Temple and Schur bounds for Ni₅ as a 5-site fragment of the triangular lattice

All 5 sites are Ni²⁺ (s = 1). H = Σ J Sᵢ·Sⱼ over 6 bonds (model values, cm⁻¹):
J = 8 on 1–2, 1–3, 2–4, 3–5
J = 7 on 2–3, 3–4
Bound E(S), the lowest energy of total spin S, and find the ground state's spin.

Bounds are rounded outwards (lower ones down, upper ones up), and the squared elements w and the terms of Schur's sum are rounded up. Errors and differences come from the printed numbers.

With S(…) summing spins, H is H₀ = 8 S(1,4)·S₂ + 7 S(1,2,4,5)·S₃ plus V = S₁·S₃ + S₃·S₅. If S(1,4), S(1,2,4) and S(1,2,4,5) have spins a, b and c, H₀ has Kambe's levels ε = −4 a(a+1) + 4 b(b+1) − 3.5 c(c+1) + 3.5 S(S+1) − 15. Piece by piece,
  S₃·S(1,5) ≥ −1×(2 + 1) = −3
So V ≥ −3.

By Weyl, a sector's nth level is at least its nth ε − 3; ρ is this bound for n = 2. Its first Kambe state has ⟨H⟩ = η ≥ E, where each bond of V adds J × projection factors × the dot product of the groups it joins. V's squared elements w to other states follow from 6j symbols, and only nonzero ones are listed. Temple gives E ≥ η − Σw/(ρ − η) if η < ρ. The Schur complement gives E ≥ L if L < ρ and Σ w/(ε − 3 − L) ≤ η − L.

S = 1, 15 multiplets: (a, b, c) = (2, 1, 2) at ε = −45, (2, 1, 1) at −31, (1, 1, 2) at −29, (2, 2, 2) at −29, …
  η = −45 + 1×(3/8)×(−3) + 1×(1/2)×(−3) = −47.625, and ρ = −34.
  To (2, 1, 1) at −31: w = (3×1 − 4×1)²×5/192 < 0.02605
  To (1, 1, 2) at −29: w = 15/64 < 0.2344
  To (2, 2, 2) at −29: w = 27/320 < 0.08438
  To (1, 0, 1) at −23: w < 0.2315
  To (1, 1, 1) at −15: w < 0.04341
  To (2, 2, 1) at −15: w = 1/320 = 0.003125
  To (1, 2, 2) at −13: w = 1/320 = 0.003125
  To (1, 2, 1) at 1: w < 0.0001158
  Temple: E ≥ −47.625 − 0.6261058/13.625 ≥ −47.6710.
  Schur: L = −47.6597 works, as 0.02605/13.6597 + 0.2344/15.6597 + 0.08438/15.6597 + 0.2315/21.6597 + 0.04341/29.6597 + 0.003125/29.6597 + 0.003125/31.6597 + 0.0001158/45.6597 ≤ 0.00191 + 0.01497 + 0.00539 + 0.01069 + 0.00147 + 0.00011 + 0.0001 + 0.00001 = 0.03465 ≤ 0.0347.

S = 0, 6 multiplets: (a, b, c) = (2, 1, 1) at ε = −38, (1, 0, 1) at −30, (1, 1, 1) at −22, (2, 2, 1) at −22, …
  η = −38 + 1×(3/8)×(−2) + 1×(1/2)×(−2) = −39.75, and ρ = −33.
  To (1, 0, 1) at −30: w < 0.5556
  To (1, 1, 1) at −22: w < 0.1042
  To (2, 2, 1) at −22: w = 3/16 = 0.1875
  To (1, 2, 1) at −6: w < 0.006945
  Temple: E ≥ −39.75 − 0.854245/6.75 ≥ −39.8766.
  Schur: L = −39.851 works, as 0.5556/6.851 + 0.1042/14.851 + 0.1875/14.851 + 0.006945/30.851 ≤ 0.0811 + 0.00702 + 0.01263 + 0.00023 = 0.10098 ≤ 0.101.

Diagonalization certifies −47.656267 ≤ E(1) ≤ −47.656266. Errors from that upper end, relative to η − E ≈ −47.625 + 47.656266 = 0.031266, with Schur and Ritz keeping the lowest Kambe states exactly:
  Weyl: ≥ −48 (1099%)
  Temple: ≥ −47.6710 (47%)
  1 state: ≥ −47.6597 (11%), ≤ −47.625 (100%)
  2 states: ≥ −47.6596 (11%), ≤ −47.6266 (95%)
  4 states: ≥ −47.65721 (3.0%), ≤ −47.6452 (35%)
  5 states: ≥ −47.65721 (3.0%), ≤ −47.6452 (35%)
  9 states: ≥ −47.656276 (0.032%), ≤ −47.65611 (0.50%)
  14 states: ≥ −47.656267 (<0.01%), ≤ −47.656262 (0.013%)
Second-order perturbation theory, −47.625 − 0.02605/14 − 0.2344/16 − 0.08438/16 − 0.2315/22 − 0.04341/30 − 0.003125/30 − 0.003125/32 − 0.0001158/46 ≈ −47.6590, is too low by 8.7% of η − E.

For other spins Weyl gives E(2) ≥ −39 from (2, 2, 3), E(3) ≥ −22 from (2, 3, 4), E(4) ≥ 6 from (2, 3, 4), and no less for the rest. So S = 1 is lowest, by between −39.851 + 47.656266 = 7.805266 and −39.75 + 47.656267 = 7.906267 cm⁻¹.